Bounds on the spin states of a tetrahedron of two-orbital ions with nine electrons

The cluster has eight orbitals and nine electrons, with model parameters in eV:
- ions A, B, C and D: orbitals a and b at ε = 0, with b raised by 0.5; U = 1.5, J = 0.3
Each atom has Σ εᵢnᵢ + U Σ nᵢ↑nᵢ↓, plus Kanamori's (U − 5J/2)nᵢnⱼ − 2J Sᵢ·Sⱼ + J(c†ᵢ↑c†ᵢ↓cⱼ↓cⱼ↑ + h.c.) for each pair of its orbitals. The hopping −t Σσ (c†ᵢσ cⱼσ + h.c.) has t = 1 for A(a)–B(a), B(a)–C(a), C(a)–D(a), A(a)–D(a), A(a)–C(a) and B(a)–D(a); t = 0.25 for A(b)–B(b), B(b)–C(b), C(b)–D(b), A(b)–D(b), A(b)–C(b) and B(b)–D(b).

E(S) is this finite model's lowest energy with total spin S, measured from 6.8 eV, the rounded minimum without hopping. Which spin is lowest, and how much of the Hilbert space does a proof need?

Bounds are rounded outwards (lower ones down, upper ones up, after a tiny safety margin that can shift even round values). Unless stated otherwise, differences and percentages come from the printed numbers.

Write n(s) for an atom with n electrons and spin s. The atomic multiplets used below are
- A, B, C and D: 1(1/2) at 0 and 0.5; 2(1) at 1.1; 2(0) at 1.417, 1.7 and 2.583; 3(1/2) at 3.5 and 4; 4(0) at 7

Sort the states of spin S into classes by the multiplet on each atom, merging classes that differ by a symmetry of the bond pattern. If a state's parts have lengths xₖ, then ⟨H⟩ ≥ Σ fₖxₖ² − 2Σ τₖₗxₖxₗ, where fₖ is class k's atomic energy and τₖₗ, for l < k, is the norm of the hopping between two classes. So this comparison matrix's lowest eigenvalue bounds E(S) from below. H also conserves the parity of the electron count in each of {A(a), B(a), C(a), D(a)} and {A(b), B(b), C(b), D(b)}, so each parity sector can have its own matrix, and E(S) is at least the least of their bounds. Numerically a lowest state lies in (even, odd) for S = 1/2 and (odd, even) for S = 5/2. There the matrix has 52 classes for S = 1/2 and eight classes for S = 5/2, of which the table lists the main ones. Hopping within a class lowers f by the amount shown.

class | A B C D | f | τ to earlier rows, S = 1/2 | τ to earlier rows, S = 5/2 | x² at the bound, S = 5/2 | true weight
1 | 3(1/2) 2(1) 2(1) 2(1) | 0 | no such state | 2.50 within | 0.403 | 0.682
2 | 3(1/2) 2(1) 2(1) 2(0) | 0.317 | 1.23 within | no such state | – | –
3 | 3(1/2) 2(1) 2(1) 2(1) | 0.5 | 0.422 to 2, 0.375 within | no such state | – | –
4 | 3(1/2) 2(1) 2(1) 2(0) | 0.6 | no such state | 1.32 to 1, 2.50 within | 0.300 | 0.130
5 | 3(1/2) 2(1) 2(1) 2(0) | 0.817 | no such state | 0.451 to 1, 0.170 to 4, 0.571 within | 0.015 | 0.059
6 | 3(1/2) 2(1) 2(1) 2(0) | 1.1 | 0.189 to 2, 0.280 to 3, 0.375 within | no such state | – | –
7 | 3(1/2) 2(1) 2(1) 2(0) | 1.483 | 0.0643 to 2, 1.52 to 3, 0.681 to 6, 1.02 within | no such state | – | –
8 | 3(1/2) 3(1/2) 2(1) 1(1/2) | 3.5 + 3.5 + 1.1 + 0.5 − 6.8 = 1.8 | no such state | 2.35 to 1, 2.35 to 4, 2.00 within | 0.249 | 0.007
9 | 3(1/2) 3(1/2) 2(1) 1(1/2) | 4 + 3.5 + 1.1 − 6.8 = 1.8 | no such state | 0.433 to 1, 0.433 to 4, 1.56 to 5, 1.37 within | 0.021 | 0.084
10 | 3(1/2) 2(1) 2(0) 2(0) | 2.083 | 1.36 to 6, 1.00 to 7, 0.878 within | no such state | – | –
11 | 3(1/2) 3(1/2) 2(1) 1(1/2) | 2.3 | 0.472 to 2, 2.45 to 3, 2.00 to 6, 1.70 to 7, 1.20 to 10, 1.49 within | no such state | – | –
12 | 4(0) 2(1) 2(1) 1(1/2) | 2.4 | no such state | 0.468 to 1, 0.177 to 4, 0.964 to 5, 1.77 to 9, 0.250 within | 0.010 | 0.035
13 | 3(1/2) 3(1/2) 2(0) 1(1/2) | 2.9 | 1.73 to 6, 1.20 to 10, 1.77 to 11, 0.957 within | no such state | – | –
14 | 4(0) 2(1) 2(1) 1(1/2) | 2.9 | 0.0667 to 2, 1.58 to 3, 0.707 to 6, 0.241 to 7, 1.77 to 11, 1.50 within | no such state | – | –
the rest | … | … | … | … | 0.002 | 0.003

With their entries unrounded, the whole matrices' lowest eigenvalues are at least −9.132 and −5.755. Next, keep all states below a cut in f. Alone they give an upper bound. Keeping their coupling to the rest, whose own block is replaced by floors from its comparison matrix, gives a lower bound. For S = 5/2 the cuts keep 60, 216 and 216 of 216 states. The last row is a verified diagonalization, and the others took 36 s in all.

method | E(1/2) | E(3/2) | E(5/2) | E(7/2)
classes by charge alone | ≥ −8.526 | ≥ −8.063 | ≥ −6.006 | ≥ −3.001
classes by multiplet | ≥ −9.132 | ≥ −8.462 | ≥ −5.755 | ≥ −3.001
classes by multiplet and parity | ≥ −9.132 | ≥ −8.462 | ≥ −5.755 | ≥ −3.001
cut at 1 eV | [−9.132, −2.221] | [−8.462, −2.624] | [−4.403, −2.865] | [−3.001, −2.999]
cut at 3 eV | [−5.493, −2.927] | [−3.649, −3.114] | [−3.170, −3.169] | [−3.001, −2.999]
cut at 6 eV | [−3.032, −3.029] | [−3.155, −3.154] | [−3.170, −3.169] | [−3.001, −2.999]
all states | [−3.0311, −3.0310] | [−3.1549, −3.1548] | [−3.1691, −3.1690] | [−3.0001, −2.9999]

For S = 5/2 the multiplet bound in the sector shown misses the last row's upper end by 2.586 eV, or 82% of |E(5/2)|, which measures the gain from hopping. Making the true state's couplings between classes all negative accounts for 11% of the unrounded slack; that part is interference around loops of classes. Finer classes needn't help: for S = 1/2 and 3/2, splitting the charge classes by multiplet lowers the bound. The ground state is a sextet, and the quartet is 14.1 to 14.3 meV higher. Given its upper bound, the rows down to the cut at 6 eV already exclude the other spins shown. Comparing the bounds by multiplet and parity with each other would wrongly favour S = 1/2.

With every hopping scaled, the bound by multiplet and parity and a numerical eigenvector give these brackets.

factor | E(1/2) | E(3/2) | E(5/2) | E(7/2) | width/|E(5/2)|
0.25 | [−1.138, −0.555] | [−1.203, −0.638] | [−1.065, −0.697] | [−0.75001, −0.74999] | 53%
0.5 | [−3.526, −1.299] | [−3.378, −1.418] | [−2.563, −1.473] | [−1.50001, −1.49999] | 74%
1.5 | [−14.970, −5.337] | [−13.760, −5.435] | [−8.999, −5.431] | [−4.50001, −4.49999] | 66%
2 | [−20.851, −8.410] | [−19.086, −8.132] | [−12.258, −7.766] | [−6.00001, −5.99999] | 58%